Bose–Hubbard model on the two-leg ladder at fixed chemical potential: moment bootstrap

Each site of the infinite two-leg ladder holds any number of bosons, n = b†b. A site has 2 leg bonds and 1 rung bond.
H = −Σ_leg (b_i†b_j + h.c.) − ½ Σ_rung (b_i†b_j + h.c.) + 8 Σ n_i(n_i − 1) − Σ n_i.
Bound e, the lowest energy per site over all particle numbers.

Bounds and proved ranges are rounded outwards (lower ends down, upper ends up). Gaps come from the rounded bounds.

For a first lower bound, dropping (b_i − b_j)†(b_i − b_j) ≥ 0 from every bond leaves 8n(n − 1) − (7/2)n on each site. For n = 0, 1, 2, … this convex function starts 0, −7/2, 9, 75/2, so e ≥ −7/2.

Trial states give the upper bounds −1.371 from a mean-field product with ⟨n⟩ = 0.71 and |⟨b⟩| = 0.58; −1.446 from a product of clusters of 4 sites; −1.440, −1.491, −1.501 and −1.503 from matrix-product states of bond dimension 2, 4, 8 and 12.

The bootstrap works with the moments of a large periodic lattice's ground state, which stays a ground state when averaged over the space group, complex conjugation and the global phase. Let 1 be a neighbour of site 0 across a leg bond and 2 be a neighbour across a rung bond, and average over the choices. Then
e = −⟨n⟩ + 8⟨b†²b²⟩ − 2⟨b₀†b₁⟩ − ½⟨b₀†b₂⟩.
Minimizing this under constraints that the ground state obeys gives a lower bound. For any operators O, the matrix ⟨O†O′⟩ is positive (positivity), and ⟨[H, O]⟩ = 0 (stationarity). As no O can lower the energy, the matrix G(O, O′) = ½⟨O†[H, O′] + O′†[H, O]⟩ is positive too (stability). For example,
G(b, b) = ⟨n⟩ − 16⟨b†²b²⟩ + 2⟨b₀†b₁⟩ + ½⟨b₀†b₂⟩
G(b†, b†) = −1 + 31⟨n⟩ + 16⟨b†²b²⟩ − 2⟨b₀†b₁⟩ − ½⟨b₀†b₂⟩
G(n, n) = 2⟨b₀†b₁⟩ + ½⟨b₀†b₂⟩
G(b², b²) = −14⟨b†²b²⟩ − 32⟨b†³b³⟩ + 4⟨b₀†²b₀b₁⟩ + ⟨b₀†²b₀b₂⟩
G(b†b², b†b²) = −15⟨b†²b²⟩ − 47⟨b†³b³⟩ − 16⟨b†⁴b⁴⟩ + 4⟨b₀†²b₀b₁⟩ + ⟨b₀†²b₀b₂⟩ + 2⟨b₀†³b₀²b₁⟩ + ½⟨b₀†³b₀²b₂⟩
G(b†², b†²) = 28 + 248⟨n⟩ + 206⟨b†²b²⟩ + 32⟨b†³b³⟩ − 8⟨b₀†b₁⟩ − 2⟨b₀†b₂⟩ − 4⟨b₀†²b₀b₁⟩ − ⟨b₀†²b₀b₂⟩
G(b, b†b²) = −15⟨b†²b²⟩ − 16⟨b†³b³⟩ + 2⟨b₀†²b₀b₁⟩ + ½⟨b₀†²b₀b₂⟩

The first rung is positivity for the operators 1, b₀², b₀³, and b, b† and n on site 0 and its 3 neighbours. Later rungs add stationarity and stability, which grow with the moments in use, and these groups of operators with their adjoints (not counting any that the first rung has):
hops (6 operators): b_i†b_j, n_j on bonds at site 0
far (48 operators): b within seven steps
two-step (14 operators): b_i†b_k for two-step paths that contain site 0
cubics (32 operators): b_i, n_i b_i, n_i b_j, b_i†b_j² on the hops' bonds
pairs (13 operators): b_i², b_i b_j there
quartics (19 operators): b_i†²b_i², b_i†²b_i b_j, n_i n_j there
integers: ⟨O†(n₀ − m)(n₀ − m − 1)O′⟩ is positive, for m = 0…3 and O of degree 2 or less
Each dual certificate is checked in interval arithmetic. Its residual is controlled by a priori bounds ⟨b†ᵏbᵏ⟩ ≤ 1.3, 0.27, 0.099, 0.039, … for k = 1, 2, …, which follow from G(bᵏ, bᵏ) ≥ 0.

Each row keeps the earlier constraints. Where there was a choice, the first column shows the gap that each candidate would leave, and the best was taken. Gaps to −1.503 are relative to the size of the best trial state's hopping energy, which is 0.980.
gap if added | added | moments | largest matrix | e ≥ | gap | seconds (other candidates excluded)
– | first rung | 11 | 5 | −3.501 | 204% | 0.03
– | stationarity and stability | 17 | 5 | −3.501 | 204% | 0.03
hops 83%, far 204%, two-step 141%, cubics 20%, pairs 204%, quartics 204%, integers 202%* | cubics | 75 | 20 | −1.701 | 20% | 0.09
hops 20%, far 15%, two-step 20%, pairs 18%, quartics 19%, integers 18% | far | 195 | 44 | −1.654 | 15% | 0.2
hops 15%, two-step 15%, pairs 14%, quartics 15%, integers 12% | integers | 244 | 44 | −1.621 | 12% | 0.4
hops 12%, two-step 12%, pairs 12%, quartics 12% | quartics | 283 | 44 | −1.616 | 12% | 0.4
hops 11%, two-step 11%, pairs 11% | hops | 863 | 44 | −1.607 | 11% | 2
two-step 8.8%, pairs 11% | two-step | 895 | 44 | −1.589 | 8.8% | 3
– | pairs | 895 | 44 | −1.589 | 8.8% | 4
The last rung has 133 stationarity equations. Its gap is 35% without stability, 12% without quartics, 11% without cubics, 11% without far, 11% without hops, 11% without two-step, 9.0% without integers, 8.9% without stationarity and still 8.8% without pairs. An asterisk means that the solver stalled short of the optimum, and the entry is the best that was certified with those constraints or some of them.

Some optimal moments of the first and last rungs follow. They are uncertified, and quantities at an optimum use their unrounded values. Extremizing a moment on the last rung, with the energy held below the best trial state's, proves a range for it. A dash marks a first-rung moment that isn't in e, or a range that wasn't calculated.
moment | first rung | last rung | proved range
⟨n⟩ | 1.00 | 0.75 | 0.62 to 0.89
⟨b†²b²⟩ | 0.000 | 0.028 | 0.015 to 0.038
⟨b₀†b₁⟩ | 1.000 | 0.435 | 0.355 to 0.450
⟨b₀†b₂⟩ | 1.000 | 0.387 | –
⟨n₀n₁⟩ | – | 0.496 | –
⟨b†³b³⟩ | – | 0.0003 | –
At the last optimum, G(b, b†b²)² ≤ G(b, b) G(b†b², b†b²) reads 0.174² ≤ 1.36 × 0.0725. The density is strictly between 0 and 1, which excludes a Mott insulator of integer filling. Maximizing e under the same constraints, with no trial state, gives e ≤ −1.169. In all, −1.589 ≤ e ≤ −1.503. Fitted to the last rung's moments, the operator A ≈ b₀ + 4.6n₀b₀ − 0.69 Σ_leg b_j − 0.4 Σ_rung b_j + 0.079n₀ Σ_leg b_j + 0.13n₀ Σ_rung b_j − 0.65 Σ_leg n_j b_j − 0.2 Σ_rung n_j b_j has ⟨A†A⟩ = 0.0030 before rounding, against 0.75 for its first term alone, so its square is a nearly tight constraint.

With stationarity, stability, cubics, far and integers added, at other chemical potentials:
coefficient of Σ n | e ≥ | trial state's e | ⟨n⟩
−5 | −5.316 | −5.287 | 0.976 to 1.014
−9 | −9.349 | −9.287 | 0.993 to 1.070